Free energy of the Blume–Capel model on the pyrochlore lattice with two types of bond

The infinite pyrochlore lattice has sites A, B, C and D in each cell (x,y,z). With a bare letter meaning cell 0, the bonds of type 1 are the translates of A–C, A–C(0,−1,0), A–D, A–D(0,0,−1), B–C, B–C(1,−1,0), B–D and B–D(1,0,−1); those of type 2 are the translates of A–B, A–B(−1,0,0), C–D and C–D(0,1,−1). Each site has a spin σ = +1, 0 or −1. The Boltzmann weight has a factor (10/11)^(σᵢσⱼ) for each bond of type 1, (3/5)^(σᵢσⱼ) for each bond of type 2 and 2^(σᵢ²) for each site. Z sums these weights on a box of N sites with free boundaries. Bound p = lim (ln Z)/N, which is −βf per site.

Bounds are rounded outwards (lower ones down, upper ones up). Gaps and percentages come from the printed numbers.

Give the states +, 0, − independent probabilities (2/5, 1/5, 2/5) on every site. By Gibbs–Bogoliubov, p is at least any state's entropy plus its mean log weight, here 1.0549 + (4/5) ln 2, so p ≥ 1.6094.

Order the sites by z, then y, then x, then letter, and write the weight as a product of one factor W per site, which depends on that site and on a few earlier ones, its shield. Summing over the last site turns its W into a number R(shield), and so on backwards, so each site multiplies Z by between min R and max R. Moving a positive factor from some sites in one W to their translates in another leaves p unchanged, and can make R more even. Each site is numbered 0, and its shield 1, 2, … is the first k of its list.
A: B(−1,0,0), C(0,−1,0), D(0,0,−1), D(0,1,−1), C(1,−1,0), D(1,0,−1), D(1,1,−1), C(2,−1,0)
B: A, C(1,−1,0), D(1,0,−1), D(0,1,−1), D(1,1,−1), C(2,−1,0), D(2,0,−1), D(2,1,−1)
C: B, A, D(0,1,−1), D(0,2,−1), D(−1,2,−1), D(1,1,−1), C(−1,0,0), D(−1,1,−1)
D: C, B, A, D(−1,0,0), D(1,−1,0), D(0,−1,0), D(1,1,−1), D(2,−1,0)
Shield states are listed up to reversing all spins.

With nothing moved, only the sites that interact with site 0 matter.
A: W = (10/11)^(σ₀σ₂ + σ₀σ₃) · (3/5)^(σ₀σ₁) · 2^(σ₀²), so R(+++) = 0.992 + 1 + 4.033 = 6.025, R(++0) = R(+0+) = 5.758, R(++−) = R(+00) = R(+−+) = 5.533, R(+0−) = R(+−0) = 5.350, R(+−−) = 5.207, R(0++) = 5.073, R(0+0) = R(00+) = 5.018, R(0+−) = R(000) = 2×2.000 + 1 = 5.000.
B: W = (10/11)^(σ₀σ₂ + σ₀σ₃) · (3/5)^(σ₀σ₁) · 2^(σ₀²), so R(+++) = 0.992 + 1 + 4.033 = 6.025, R(++0) = R(+0+) = 5.758, R(++−) = R(+00) = R(+−+) = 5.533, R(+0−) = R(+−0) = 5.350, R(+−−) = 5.207, R(0++) = 5.073, R(0+0) = R(00+) = 5.018, R(0+−) = R(000) = 2×2.000 + 1 = 5.000.
C: W = (10/11)^(σ₀σ₁ + σ₀σ₂) · (3/5)^(σ₀σ₃) · 2^(σ₀²), so R(+++) = 0.992 + 1 + 4.033 = 6.025, R(++0) = 5.073, R(++−) = 5.207, R(+0+) = R(0++) = 5.758, R(+00) = R(0+0) = 5.018, R(+0−) = R(0+−) = 5.350, R(+−+) = R(+−−) = R(00+) = 5.533, R(+−0) = R(000) = 2×2.000 + 1 = 5.000.
D: W = (10/11)^(σ₀σ₂ + σ₀σ₃) · (3/5)^(σ₀σ₁) · 2^(σ₀²), so R(+++) = 0.992 + 1 + 4.033 = 6.025, R(++0) = R(+0+) = 5.758, R(++−) = R(+00) = R(+−+) = 5.533, R(+0−) = R(+−0) = 5.350, R(+−−) = 5.207, R(0++) = 5.073, R(0+0) = R(00+) = 5.018, R(0+−) = R(000) = 2×2.000 + 1 = 5.000.
Hence, rounding outwards, 5.000 × 5.000 × 5.000 × 5.000 ≤ e^(4p) ≤ 6.026 × 6.026 × 6.026 × 6.026, and 1.609 ≤ p ≤ 1.797.

At k = 3, move factors from 1 of A to 0 of B; 1 of B to 0 of A; 3 of C to 0 of D; 1 of D to 0 of C; 1,2 of A to 0,2 of B; 1,3 of A to 0,3 of B; 1,2 of D to 0,1 of C and 1,3 of D to 0,2 of C.
A: W = (10/11)^(σ₀σ₂ + σ₀σ₃) · (3/5)^(σ₀σ₁) · 2^(σ₀²) · (9/10)^(σ₁²) · (15/13)^(σ₀²) · (24/25)^(σ₁σ₂ + σ₁σ₃), so R(+++) = 5.639, R(++0) = R(+0+) = 1.088 + 0.864 + 3.655 = 5.607, R(++−) = R(+00) = R(+−+) = 5.608, R(+0−) = R(+−0) = 5.643, R(+−−) = 1.636 + 0.977 + 3.104 = 5.717, R(0++) = 5.699, R(0+0) = R(00+) = 5.636, R(0+−) = R(000) = 5.615.
B: W = (10/11)^(σ₀σ₂ + σ₀σ₃) · (3/5)^(σ₀σ₁) · 2^(σ₀²) · (10/9)^(σ₀²) · (13/15)^(σ₁²) · (25/24)^(σ₀σ₂ + σ₀σ₃), so R(+++) = 1.036 + 0.867 + 3.579 = 5.482, R(++0) = R(+0+) = 5.351, R(++−) = R(+00) = R(+−+) = 5.232, R(+0−) = R(+−0) = 5.127, R(+−−) = 1.289 + 0.867 + 2.878 = 5.034, R(0++) = 5.471, R(0+0) = R(00+) = 5.451, R(0+−) = R(000) = 5.444.
C: W = (10/11)^(σ₀σ₁ + σ₀σ₂) · (3/5)^(σ₀σ₃) · 2^(σ₀²) · (13/15)^(σ₃²) · (10/9)^(σ₀²) · (25/24)^(σ₀σ₁ + σ₀σ₂), so R(+++) = 1.036 + 0.867 + 3.579 = 5.482, R(++0) = 5.471, R(++−) = 2.878 + 0.867 + 1.289 = 5.034, R(+0+) = R(0++) = 5.351, R(+00) = R(0+0) = 5.451, R(+0−) = R(0+−) = 5.127, R(+−+) = R(+−−) = R(00+) = 5.232, R(+−0) = R(000) = 5.444.
D: W = (10/11)^(σ₀σ₂ + σ₀σ₃) · (3/5)^(σ₀σ₁) · 2^(σ₀²) · (15/13)^(σ₀²) · (9/10)^(σ₁²) · (24/25)^(σ₁σ₂ + σ₁σ₃), so R(+++) = 5.639, R(++0) = R(+0+) = 1.088 + 0.864 + 3.655 = 5.607, R(++−) = R(+00) = R(+−+) = 5.608, R(+0−) = R(+−0) = 5.643, R(+−−) = 1.636 + 0.977 + 3.104 = 5.717, R(0++) = 5.699, R(0+0) = R(00+) = 5.636, R(0+−) = R(000) = 5.615.
Hence, rounding outwards, 5.606 × 5.033 × 5.033 × 5.606 ≤ e^(4p) ≤ 5.717 × 5.483 × 5.483 × 5.717, and 1.669 ≤ p ≤ 1.723.

Next, arbitrary moved factors are optimized for each side separately, the lower one by a local search. The upper bound is then the Markov entropy decomposition, which replaces the entropy per site by that of a site given its shield. Gaps are relative to Δ = p − 1.5607, the gain over uniformly random states, which is 0.135 at the midpoint of the best bounds.
k | shield states | p ≥ | p ≤ | gap/Δ | time
3 | 56 | 1.687 | 1.703 | 12% | 0.2 s
4 | 164 | 1.6902 | 1.6999 | 7.2% | 0.4 s
5 | 488 | 1.6910 | 1.6991 | 6.0% | 0.5 s
6 | 1,460 | 1.6932 | 1.6971 | 2.9% | 1 s
7 | 4,376 | 1.6943 | 1.6961 | 1.3% | 6 s
8 | 13,124 | 1.6945 | 1.6959 | 1.0% | 46 s

The Bethe approximation, 1.6992, lies 2.4% of Δ above the best upper bound. At k = 5, the upper bound is 1.797 with nothing moved, 1.7665 with one-site factors, 1.6993 with pairs and 1.6991 with triples, as with all factors.

The local distribution that attains the k = 8 upper bound has, uncertified, ⟨σᵢσⱼ⟩ = −0.028 on type 1, ⟨σᵢσⱼ⟩ = −0.323 on type 2 and ⟨σᵢ²⟩ = 0.832, against 0, 0 and 0.800 in the product state. With the weight 2^(σᵢ²) changed to w^(σᵢ²), w = 20/11 gives p ≤ 1.6173 and w = 11/5 gives p ≤ 1.7758. As p is convex in ln w, with slope ⟨σᵢ²⟩, chords to p ≥ 1.6945 prove 0.809 ≤ ⟨σᵢ²⟩ ≤ 0.854, averaged over sites.